Seven quantum particles joined as a network of 10 bonds: bounds from springs

Seven distinguishable particles of mass 1 move in the two-dimensional continuum at zero total momentum. They are bonded along 12, 23, 26, 27, 34, 36, 37, 45, 56, 57, and H = Σpᵢ²/2mᵢ + Σ_bonds v(r), with ħ = 1. Bound the ground-state energy E for v = −1/r and v = r⁴.

Bounds are rounded outwards (lower ones down, upper ones up), and the constants in their formulas in the safe direction. Percentages come from the printed numbers.

If the kinetic energy is at least Σap², with each p conjugate to its bond, then E is at least the sum of the lowest levels e(a) of ap² + v. The naive split divides each particle's 1/2m equally among its bonds. Any springs kr²/2 on the bonds give a split that wastes nothing: if their ground state has ⟨r²⟩ = D on a bond, then a = kD²/2 and p = Σₗ⟨rₗ·r⟩pₗ/⟨r²⟩ (optimized Hall–Post). In the tables D, a and e are rounded down in turn, and sums count each bond of a row. For k = 1 the normal modes' z = ω² solve (z − 3)(z⁵ − 17z⁴ + 107z³ − 305z² + 383z − 161) = 0, and are 0.825, 2.06, 3, 3.16, 5.25, 5.70, so Σω = ΣD ≈ 10.53.
bonds | naive a | D | a
12 | 1/2 + 1/8 = 5/8 | 1.30340 | 0.84942
23 | 1/8 + 1/8 = 1/4 | 0.93914 | 0.44099
26, 27 | 1/8 + 1/6 = 7/24 | 0.99979 | 0.49979
34 | 1/8 + 1/4 = 3/8 | 1.09984 | 0.60482
36, 37 | 1/8 + 1/6 = 7/24 | 0.97919 | 0.47940
45 | 1/4 + 1/6 = 5/12 | 1.12398 | 0.63166
56, 57 | 1/6 + 1/6 = 1/3 | 1.05454 | 0.55602

For v = −1/r, scaling gives e(a) = −1/a. The best springs obey k ∝ 1/D^(3/2), solved by iteration (0.07 s) and rounded.
bond | naive e | e at k = 1 | tuned k | D | a | e
12 | −1.600 | −1.178 | 0.26 | 2.4329 | 0.7694 | −1.300
23 | −4.000 | −2.268 | 1 | 0.9900 | 0.4900 | −2.041
26 (×2) | −3.429 | −2.001 | 0.88 | 1.0803 | 0.5135 | −1.948
34 | −2.667 | −1.654 | 0.62 | 1.3595 | 0.5729 | −1.746
36 (×2) | −3.429 | −2.086 | 0.92 | 1.0473 | 0.5045 | −1.983
45 | −2.400 | −1.584 | 0.58 | 1.4265 | 0.5901 | −1.695
56 (×2) | −3.000 | −1.799 | 0.73 | 1.2199 | 0.5431 | −1.842
Summing over bonds gives E ≥ −30.383 (naive), −18.456 (k = 1) and −18.328 (tuned k). Parabolas α + 1.06 kr²/2 that touch v lie above it, so envelope theory gives Σα + Σω ≤ −13.745 + 8.903 × √1.06, and E ≤ −4.578. A Gaussian with variances sD has ⟨H⟩ ≤ 2.2257/s − 11.317/√s, so E ≤ −14.385 at s = 0.155. Write it as exp(−ρ²/4s). Any function of this hyperradius ρ sees at most −0.74190∇² − 36.691/ρ in 12 dimensions, the operator that reproduces those terms, so E ≤ −14.996.
Thus −18.328 ≤ E ≤ −14.996. Relative to the best upper bound, the three splits fall short by 103%, 23% and 22%, and the envelope misses by 69%. Tuning the springs closes 4% of the gap left at k = 1.

For v = r⁴, scaling gives e(a) ≥ 2.34482 a^(2/3). The best springs obey k ∝ D, solved by iteration (0.06 s) and rounded.
bond | naive e | e at k = 1 | tuned k | D | a | e
12 | 1.714 | 2.10308 | 1 | 1.31299 | 0.86197 | 2.12375
23 | 0.930 | 1.35850 | 0.79 | 1.03795 | 0.42554 | 1.32658
26 (×2) | 1.031 | 1.47673 | 0.83 | 1.09503 | 0.49762 | 1.47245
34 | 1.219 | 1.67697 | 0.89 | 1.17196 | 0.61120 | 1.68874
36 (×2) | 1.031 | 1.43628 | 0.82 | 1.07463 | 0.47348 | 1.42443
45 | 1.308 | 1.72622 | 0.91 | 1.18725 | 0.64135 | 1.74383
56 (×2) | 1.127 | 1.58551 | 0.87 | 1.13488 | 0.56025 | 1.59354
Summing over bonds gives E ≥ 11.549 (naive), 15.86181 (k = 1) and 15.86374 (tuned k). Parabolas α + 3.02 kr²/2 that touch v lie below it, so envelope theory gives Σα + Σω ≥ −4.265 + 9.811 × √3.02, and E ≥ 12.784. A Gaussian with variances sD has ⟨H⟩ ≤ 2.4529/s + 102.95 s², so E ≤ 16.111 at s = 0.228. Functions of its hyperradius see at most −0.81764∇² + 0.61280 ρ⁴ in 12 dimensions, so E ≤ 16.035.
Thus 15.86374 ≤ E ≤ 16.035. Relative to the best upper bound, the three splits fall short by 28%, 1.1% and 1.1%, and the envelope misses by 20%. Tuning the springs closes 1% of the gap left at k = 1.